CH₃⁸⁺ as a chain of two pairs: a lower bound from the local energy, built term by term

An electron moves around these fixed nuclei, with positions (x, y, z) in bohr:
  1: charge 6 at (0, 0, −0.016)
  2: charge 1 at (0, 0, 0.484)
  3: charge 1 at (0, 0, 1.234)
  4: charge 1 at (0, 0, 1.734)
E is the ground-state energy. In atomic units, without the constant repulsion between the nuclei, H = −∇²/2 + V, where V is the sum over the nuclei of −(charge)/(distance from the nucleus). Write Δ for ∇².
A variational calculation with many Gaussians gives E ≈ −21.395 (computed). The task is to prove a lower bound without a basis set.

Terms that are alike share a coefficient, and are written as sums:
  Σ is over all the nuclei
  Σ_A is over nucleus 1
  Σ_B is over nucleus 2
  Σ_C is over nucleus 3
  Σ_D is over nucleus 4
  Σ_K is over the pair (1, 2), 0.50 apart
  Σ_L is over the pair (3, 4), 0.50 apart
  Σ_M is over the pair (2, 3), 0.75 apart
Inside a sum, a is the electron's distance from the first nucleus and b from the second. So |∇a| = 1 and Δa = 2/a, and c = ∇a·∇b is the cosine of the angle between the directions to the two nuclei. Also r² = x² + y² + z².

The local energy of φ = exp(−S) is
  W = Hφ/φ = V + ΔS/2 − |∇S|²/2.
For any state ψ, integration by parts gives ⟨ψ|H − W|ψ⟩ = ∫|∇ψ − ψ∇φ/φ|²/2 ≥ 0, so E ≥ inf W (Barta's inequality). Here S must be finite inside the region. It may have cusps, but no kink across a surface, which would add a delta function to W. W is concave in the coefficients of S, so optimizing them is a convex problem with one constraint for each configuration, and only a few constraints are active. Adding a multiple of f to S changes W at the rate Δf/2 − ∇S·∇f. It can raise the best bound by at most its coefficient times the sum of these rates, weighted by the active constraints' Lagrange multipliers. Limits are for ε → 0⁺. Where W diverges, the constraint is that its leading coefficient is not negative, and the rates are those of that coefficient. The rates use the printed coefficients. Multipliers and optimized values are only computed. The multipliers add up to 1, apart from those where W diverges, and negligible ones are left out. “Proved” means that W ≥ the bound was verified for all configurations by interval arithmetic on boxes, with 1/r as a coordinate far away, and with each pole bounded through its coefficient. Proved bounds are rounded down, and the gaps and their percentages come from the bounds and E as printed.

Start with S = α Σ_A(a) + β Σ_B(a) + γ Σ_C(a) + δ Σ_D(a), a product of orbitals on all the nuclei. W's poles at the nuclei must not be negative, so α ≥ 6, β ≥ 1, γ ≥ 1 and δ ≥ 1. But far away all the ∇a are parallel, so |∇S|² tends to at least 81, and the best bound is only −81/2. S needs each cusp only near its own nucleus.

Each new term comes from a scan of simple ones, with additive constants sized from the variational calculation. Every candidate in turn is added, with all the coefficients roughly optimized, and one is picked by how close its bound comes to the computed E, with a penalty for a long formula. The other candidates shown are sampled afterwards, favouring those that gain, but leaving out any that beat it or nearly tie. Pairs of the candidates shown are tried too, though some may be skipped. A pair is kept only if it looks clearly better than those tried that include the term picked and have no tiny coefficient. The search also tries dropping a term that it added earlier, or changing any additive constant in it. These tries are reported only when they are adopted.

Round 1. About 320 candidates are tried for a term ηf, including these:
  f = Σ_M(ln(a + b)), Δf = Σ_M(2/(a(a + b)) + 2/(b(a + b)) − 2(1 + c)/(a + b)²).
  f = Σ_L(a/(0.5 + b)), Δf = Σ_L(2/(a(0.5 + b)) − 2a/(b(0.5 + b)²) − 2c/(0.5 + b)² + 2a/(0.5 + b)³).
  f = Σ_K((a − b)²), Δf = Σ_K(12 − 4a/b − 4b/a − 4c).
  f = ln(Σ(1/(0.2 + a²))), for which, with m for the sum, ∇m = Σ((−2a/(0.2 + a²)²)∇a), Δm = Σ(8a²/(0.2 + a²)³ − 6/(0.2 + a²)²) and Δf = Δm/m − |∇m|²/m².
  f = Σ_L(ln(0.01 + ab)), Δf = Σ_L(2a/(b(0.01 + ab)) + 2b/(a(0.01 + ab)) + 2c/(0.01 + ab) − a²/(0.01 + ab)² − b²/(0.01 + ab)² − 2abc/(0.01 + ab)²).
  f = ln(2 Σ_A(exp(−5a)) + Σ_B(exp(−5a)) + Σ_C(exp(−5a)) + Σ_D(exp(−5a))).
With all the coefficients optimized again:
  f | best η | bound
  Σ_M(ln(a + b)) | 2.7 | −22.96
  Σ_L(a/(0.5 + b)) | −0.70 | −37.50
  Σ_K((a − b)²) | −1.3 | −24.64
  ln(Σ(1/(0.2 + a²))) | no gain (meaning under about 1% of what is left to gain)
  Σ_L(ln(0.01 + ab)) | 0.67 | −30.37
  ln(2 Σ_A(exp(−5a)) + Σ_B(exp(−5a)) + Σ_C(exp(−5a)) + Σ_D(exp(−5a))) | −0.25 | −21.67
Keep ln(2 Σ_A(exp(−5a)) + Σ_B(exp(−5a)) + Σ_C(exp(−5a)) + Σ_D(exp(−5a))), so that S = α Σ_A(a) + β Σ_B(a) + γ Σ_C(a) + δ Σ_D(a) + η ln(2 Σ_A(exp(−5a)) + Σ_B(exp(−5a)) + Σ_C(exp(−5a)) + Σ_D(exp(−5a))).
With η = −0.25, δ = 0.02, γ = 0.07, β = 0.04 and α = 4.845, E ≥ −21.68 is proved, which leaves a gap of 0.29 to the computed E.
At the optimum, the active constraints are:
  (1) (0.19, 0, 0.11), 0.23 from nucleus 1: multiplier 0.6
  (2) (0, 0, −0.13), 0.11 from nucleus 1: multiplier 0.37
  (3) (0, 0, 0.66), 0.18 from nucleus 2: multiplier 0.02
  (4) (0, 0, 1.37), 0.14 from nucleus 3: multiplier 0.01

Round 2. About 320 candidates are tried for a term ζf, including these:
  f = ln(Σ_A(exp(−8a)) + Σ_B(exp(−8a)) + 5 Σ_C(exp(−8a)) + Σ_D(exp(−8a))).
  f = Σ_L((a − b)³), Δf = Σ_L(−6a²/b + 30a + 6b²/a − 30b − 12ac + 12bc).
  f = Σ_K(b/(0.5 + a)), Δf = Σ_K(2/(b(0.5 + a)) − 2b/(a(0.5 + a)²) − 2c/(0.5 + a)² + 2b/(0.5 + a)³).
  f = Σ_K(a/(a + b)), Δf = Σ_K(2/(a(a + b)) − 2(2 + c)/(a + b)² − 2a/(b(a + b)²) + 4a(1 + c)/(a + b)³).
  f = ln(Σ_A(exp(−6a)) + 0.7 Σ_B(exp(−6a)) + Σ_C(exp(−6a)) + Σ_D(exp(−6a))).
One more from the sample is left out, because its weighted sum of rates is unreliable.
With all the coefficients optimized again:
  f | rates at (1), (2), (3), (4) | weighted sum | best ζ | bound
  ln(Σ_A(exp(−8a)) + Σ_B(exp(−8a)) + 5 Σ_C(exp(−8a)) + Σ_D(exp(−8a))) | 16, −19, 8.9, −12 | 2.6 | 0.079 | −21.587
  Σ_L((a − b)³) | −0.011, 0.15, 0.61, −3.8 | 0.023 | no gain
  Σ_K(b/(0.5 + a)) | 6.19, −11.6, −0.139, −1.30 | −0.59 | −0.026 | −21.666
  Σ_K(a/(a + b)) | −3.5, 1.3, 0.65, 0.45 | −1.6 | −0.060 | −21.593
  ln(Σ_A(exp(−6a)) + 0.7 Σ_B(exp(−6a)) + Σ_C(exp(−6a)) + Σ_D(exp(−6a))) | 10.1, −13.8, 4.08, −6.69 | 0.97 | 0.33 | −21.547
Keep ln(Σ_A(exp(−6a)) + 0.7 Σ_B(exp(−6a)) + Σ_C(exp(−6a)) + Σ_D(exp(−6a))), so that S = α Σ_A(a) + β Σ_B(a) + γ Σ_C(a) + δ Σ_D(a) + η ln(2 Σ_A(exp(−5a)) + Σ_B(exp(−5a)) + Σ_C(exp(−5a)) + Σ_D(exp(−5a))) + ζ ln(Σ_A(exp(−6a)) + 0.7 Σ_B(exp(−6a)) + Σ_C(exp(−6a)) + Σ_D(exp(−6a))).
With ζ = 0.33, η = −0.676, δ = −0.2, γ = 0.3, β = −0.01 and α = 4.71, E ≥ −21.551 is proved, which leaves a gap of 0.16.
At the optimum, the active constraints are:
  (1) (0.18, 0, 0.01), 0.18 from nucleus 1: multiplier 0.71
  (2) (0, 0, −0.114), 0.098 from nucleus 1: multiplier 0.18
  (3) (0.21, 0, 0.28), 0.29 from nucleus 2: multiplier 0.1
  (4) (0, 0, 0.55), 0.066 from nucleus 2: multiplier 0.006
  (5) (0, 0, 1.38), 0.15 from nucleus 3: multiplier 0.004

Round 3. About 310 candidates are tried for a term κf, including these:
  f = Σ_K(1/(a + b)), Δf = Σ_K(−2/(a(a + b)²) − 2/(b(a + b)²) + 4(1 + c)/(a + b)³).
  f = Σ_M(ab/(a + b)), Δf = Σ_M(2a/(b(a + b)) + 2b/(a(a + b)) + 2c/(a + b) − 2a(2 + c)/(a + b)² − 2b(2 + c)/(a + b)² + 4ab(1 + c)/(a + b)³).
  f = Σ_L(ab/(a + b)), Δf = Σ_L(2a/(b(a + b)) + 2b/(a(a + b)) + 2c/(a + b) − 2a(2 + c)/(a + b)² − 2b(2 + c)/(a + b)² + 4ab(1 + c)/(a + b)³).
  f = ln(Σ(1/(1 + a))), for which, with m for the sum, ∇m = Σ((−1/(1 + a)²)∇a), Δm = Σ(2/(1 + a)³ − 2/(a(1 + a)²)) and Δf = Δm/m − |∇m|²/m².
  f = ln(Σ(a)), for which, with m for the sum, ∇m = Σ((1)∇a), Δm = Σ(2/a) and Δf = Δm/m − |∇m|²/m².
  f = ln(Σ(1/(0.5 + a))), for which, with m for the sum, ∇m = Σ((−1/(0.5 + a)²)∇a), Δm = Σ(2/(0.5 + a)³ − 2/(a(0.5 + a)²)) and Δf = Δm/m − |∇m|²/m².
  f = Σ_K(a/(0.5 + b)), Δf = Σ_K(2/(a(0.5 + b)) − 2a/(b(0.5 + b)²) − 2c/(0.5 + b)² + 2a/(0.5 + b)³).
With all the coefficients optimized again:
  f | rates at (1), (2), (3), (4), (5) | weighted sum | best κ | bound
  Σ_K(1/(a + b)) | 7.6, 13, 3.7, 2.8, 2.2 | 8.1 | 0.011 | −21.472
  Σ_M(ab/(a + b)) | 0.17, −2.8, 2.2, 6.5, 0.23 | −0.12 | −0.32 | −21.532
  Σ_L(ab/(a + b)) | 0.291, −2.84, 2.29, 3.80, −0.717 | −0.056 | no gain
  ln(Σ(1/(1 + a))) | 0.32, 0.33, −0.72, −3.5, −0.84 | 0.19 | 0.55 | −21.490
  ln(Σ(a)) | −0.079, −3.5, 2.8, 7.7, −0.25 | −0.36 | −0.34 | −21.457
  ln(Σ(1/(0.5 + a))) | 1.0, −0.43, −0.58, −6.5, −1.3 | 0.53 | 0.19 | −21.496
  Σ_K(a/(0.5 + b)) | −0.63, 3.3, −4.8, −24, −0.29 | −0.48 | −0.17 | −21.489
Keep ln(Σ(a)), so that S = α Σ_A(a) + β Σ_B(a) + γ Σ_C(a) + δ Σ_D(a) + η ln(2 Σ_A(exp(−5a)) + Σ_B(exp(−5a)) + Σ_C(exp(−5a)) + Σ_D(exp(−5a))) + ζ ln(Σ_A(exp(−6a)) + 0.7 Σ_B(exp(−6a)) + Σ_C(exp(−6a)) + Σ_D(exp(−6a))) + κ ln(Σ(a)).
With κ = −0.34, ζ = 0.36, η = −0.746, δ = −0.2, γ = 0.41, β = 0.152 and α = 4.614, E ≥ −21.46 is proved, which leaves a gap of 0.065.
At the optimum, the active constraints are:
  (1) (0.14, 0, 0.05), 0.15 from nucleus 1: multiplier 0.464
  (2) (0, 0, −0.135), 0.12 from nucleus 1: multiplier 0.3
  (3) (0.28, 0, 0.28), 0.35 from nucleus 2: multiplier 0.19
  (4) (3.1, 0, −0.4), 3.1 from nucleus 1: multiplier 0.04
  (5) (0, 0, 1.39), 0.16 from nucleus 3: multiplier 0.006

Round 4. About 310 candidates are tried for a term νf, including these:
  f = ln(Σ(1/(0.2 + a²))).
  f = Σ_A(ln(0.1 + a²)), Δf = Σ_A(6/(0.1 + a²) − 4a²/(0.1 + a²)²).
  f = Σ_K(b/(0.2 + a)), Δf = Σ_K(2/(b(0.2 + a)) − 2b/(a(0.2 + a)²) − 2c/(0.2 + a)² + 2b/(0.2 + a)³).
  f = ln(Σ_A(exp(−6a)) + Σ_B(exp(−6a)) + 0.03 Σ_C(exp(−6a)) + Σ_D(exp(−6a))).
Two more from the sample are left out, because their weighted sums of rates are unreliable.
With all the coefficients optimized again:
  f | rates at (1), (2), (3), (4), (5) | weighted sum | best ν | bound
  ln(Σ(1/(0.2 + a²))) | −3.8, −0.95, 1.1, 3.6, −6.2 | −1.7 | −0.015 | −21.442
  Σ_A(ln(0.1 + a²)) | 6.3, 11, −11, −4.0, −7.2 | 3.9 | 0.0039 | −21.445
  Σ_K(b/(0.2 + a)) | 17, −19, 7.0, −0.043, −1.3 | 3.5 | 0.0016 | −21.453
  ln(Σ_A(exp(−6a)) + Σ_B(exp(−6a)) + 0.03 Σ_C(exp(−6a)) + Σ_D(exp(−6a))) | −0.234, −11.3, 9.67, 36.7, −37.9 | −0.42 | −0.011 | −21.455
Keep ln(Σ(1/(0.2 + a²))), so that S = α Σ_A(a) + β Σ_B(a) + γ Σ_C(a) + δ Σ_D(a) + η ln(2 Σ_A(exp(−5a)) + Σ_B(exp(−5a)) + Σ_C(exp(−5a)) + Σ_D(exp(−5a))) + ζ ln(Σ_A(exp(−6a)) + 0.7 Σ_B(exp(−6a)) + Σ_C(exp(−6a)) + Σ_D(exp(−6a))) + κ ln(Σ(a)) + ν ln(Σ(1/(0.2 + a²))).
With ν = −0.015, κ = −0.32, ζ = 0.37, η = −0.758, δ = −0.26, γ = 0.491, β = 0.102 and α = 4.6, E ≥ −21.444 is proved, which leaves a gap of 0.049.
At the optimum, the active constraints are:
  (1) (0.174, 0, 0.041), 0.18 from nucleus 1: multiplier 0.575
  (2) (0, 0, −0.39), 0.37 from nucleus 1: multiplier 0.19
  (3) (0.22, 0, 0.27), 0.31 from nucleus 2: multiplier 0.15
  (4) (0, 0, −0.06), 0.044 from nucleus 1: multiplier 0.08
  (5) (0, 0, 1.4), 0.17 from nucleus 3: multiplier 0.005

Round 5. About 310 candidates are tried for a term τf, including these:
  f = 1/Σ(1/(0.1 + a)), for which, with m for the sum, ∇m = Σ((−1/(0.1 + a)²)∇a), Δm = Σ(2/(0.1 + a)³ − 2/(a(0.1 + a)²)) and Δf = 2|∇m|²/m³ − Δm/m².
  f = Σ_C(a²/(0.5 + a)), Δf = Σ_C(6/(0.5 + a) − 6a/(0.5 + a)² + 2a²/(0.5 + a)³).
  f = 1/(0.05 + r²), Δf = 8r²/(0.05 + r²)³ − 6/(0.05 + r²)².
  f = Σ_L(ln(a + b)), Δf = Σ_L(2/(a(a + b)) + 2/(b(a + b)) − 2(1 + c)/(a + b)²).
  f = Σ_B(1/(0.05 + a²)), Δf = Σ_B(8a²/(0.05 + a²)³ − 6/(0.05 + a²)²).
  f = ln(0.5 Σ_A(exp(−12a)) + Σ_B(exp(−12a)) + Σ_C(exp(−12a)) + Σ_D(exp(−12a))).
  f = Σ_C(ln(0.1 + a²)), Δf = Σ_C(6/(0.1 + a²) − 4a²/(0.1 + a²)²).
The rates are left out, because not all their weighted sums are reliable.
With all the coefficients optimized again:
  f | best τ | bound
  1/Σ(1/(0.1 + a)) | 0.10 | −21.439
  Σ_C(a²/(0.5 + a)) | −0.78 | −21.440
  1/(0.05 + r²) | 0.000094 | −21.439
  Σ_L(ln(a + b)) | 0.034 | −21.439
  Σ_B(1/(0.05 + a²)) | 0.00078 | −21.435
  ln(0.5 Σ_A(exp(−12a)) + Σ_B(exp(−12a)) + Σ_C(exp(−12a)) + Σ_D(exp(−12a))) | −0.0067 | −21.431
  Σ_C(ln(0.1 + a²)) | 0.047 | −21.437
Keep ln(0.5 Σ_A(exp(−12a)) + Σ_B(exp(−12a)) + Σ_C(exp(−12a)) + Σ_D(exp(−12a))), so that S = α Σ_A(a) + β Σ_B(a) + γ Σ_C(a) + δ Σ_D(a) + η ln(2 Σ_A(exp(−5a)) + Σ_B(exp(−5a)) + Σ_C(exp(−5a)) + Σ_D(exp(−5a))) + ζ ln(Σ_A(exp(−6a)) + 0.7 Σ_B(exp(−6a)) + Σ_C(exp(−6a)) + Σ_D(exp(−6a))) + κ ln(Σ(a)) + ν ln(Σ(1/(0.2 + a²))) + τ ln(0.5 Σ_A(exp(−12a)) + Σ_B(exp(−12a)) + Σ_C(exp(−12a)) + Σ_D(exp(−12a))).
With τ = −0.007, ν = −0.015, κ = −0.32, ζ = 0.52, η = −0.95, δ = −0.28, γ = 0.515, β = 0.088 and α = 4.4645, E ≥ −21.433 is proved, which leaves a gap of 0.038.
At the optimum, the active constraints are:
  (1) (0.178, 0, 0.024), 0.18 from nucleus 1: multiplier 0.46
  (2) (0.2112, 0, 0.1722), 0.28 from nucleus 1: multiplier 0.26
  (3) (0, 0, −0.38), 0.36 from nucleus 1: multiplier 0.15
  (4) (0, 0, −0.06), 0.044 from nucleus 1: multiplier 0.1
  (5) (1.25, 0, 0.63), 1.3 from nucleus 2: multiplier 0.03

Round 6. About 290 candidates are tried for a term ξf, including these:
  f = Σ_L(ab/(0.2 + a + b)), Δf = Σ_L(2a/(b(0.2 + a + b)) + 2b/(a(0.2 + a + b)) + 2c/(0.2 + a + b) − 2a(2 + c)/(0.2 + a + b)² − 2b(2 + c)/(0.2 + a + b)² + 4ab(1 + c)/(0.2 + a + b)³).
  f = Σ_K((a − b)³), Δf = Σ_K(−6a²/b + 30a + 6b²/a − 30b − 12ac + 12bc).
  f = Σ_M((a − b)²/(a + b)²), Δf = Σ_M(4(a − b)/(a(a + b)²) − 4(a − b)/(b(a + b)²) + 4(1 − c)/(a + b)² − 4(a − b)²/(a(a + b)³) − 4(a − b)²/(b(a + b)³) + 12(1 + c)(a − b)²/(a + b)⁴).
  f = Σ_K(a/(0.5 + b)).
  f = Σ_K(a/(0.05 + b)), Δf = Σ_K(2/(a(0.05 + b)) − 2a/(b(0.05 + b)²) − 2c/(0.05 + b)² + 2a/(0.05 + b)³).
  f = Σ_L(b/(0.2 + a)), Δf = Σ_L(2/(b(0.2 + a)) − 2b/(a(0.2 + a)²) − 2c/(0.2 + a)² + 2b/(0.2 + a)³).
The rates are left out, because not all their weighted sums are reliable.
With all the coefficients optimized again:
  f | best ξ | bound
  Σ_L(ab/(0.2 + a + b)) | 0.46 | −21.430
  Σ_K((a − b)³) | 0.022 | −21.421
  Σ_M((a − b)²/(a + b)²) | 0.037 | −21.426
  Σ_K(a/(0.5 + b)) | −0.088 | −21.419
  Σ_K(a/(0.05 + b)) | −0.012 | −21.428
  Σ_L(b/(0.2 + a)) | no gain
Keep Σ_K(a/(0.5 + b)), so that S = α Σ_A(a) + β Σ_B(a) + γ Σ_C(a) + δ Σ_D(a) + η ln(2 Σ_A(exp(−5a)) + Σ_B(exp(−5a)) + Σ_C(exp(−5a)) + Σ_D(exp(−5a))) + ζ ln(Σ_A(exp(−6a)) + 0.7 Σ_B(exp(−6a)) + Σ_C(exp(−6a)) + Σ_D(exp(−6a))) + κ ln(Σ(a)) + ν ln(Σ(1/(0.2 + a²))) + τ ln(0.5 Σ_A(exp(−12a)) + Σ_B(exp(−12a)) + Σ_C(exp(−12a)) + Σ_D(exp(−12a))) + ξ Σ_K(a/(0.5 + b)).
With ξ = −0.09, τ = −0.006, ν = −0.019, κ = −0.174, ζ = 0.437, η = −0.795, δ = −0.11, γ = 0.285, β = 0.0311 and α = 4.788, E ≥ −21.42 is proved, which leaves a gap of 0.025.

In all, S = 4.788 Σ_A(a) + 0.0311 Σ_B(a) + 0.285 Σ_C(a) − 0.11 Σ_D(a) − 0.795 ln(2 Σ_A(exp(−5a)) + Σ_B(exp(−5a)) + Σ_C(exp(−5a)) + Σ_D(exp(−5a))) + 0.437 ln(Σ_A(exp(−6a)) + 0.7 Σ_B(exp(−6a)) + Σ_C(exp(−6a)) + Σ_D(exp(−6a))) − 0.174 ln(Σ(a)) − 0.019 ln(Σ(1/(0.2 + a²))) − 0.006 ln(0.5 Σ_A(exp(−12a)) + Σ_B(exp(−12a)) + Σ_C(exp(−12a)) + Σ_D(exp(−12a))) − 0.09 Σ_K(a/(0.5 + b))
gives E ≥ −21.42. The gap is 0.12% of the binding energy, −E.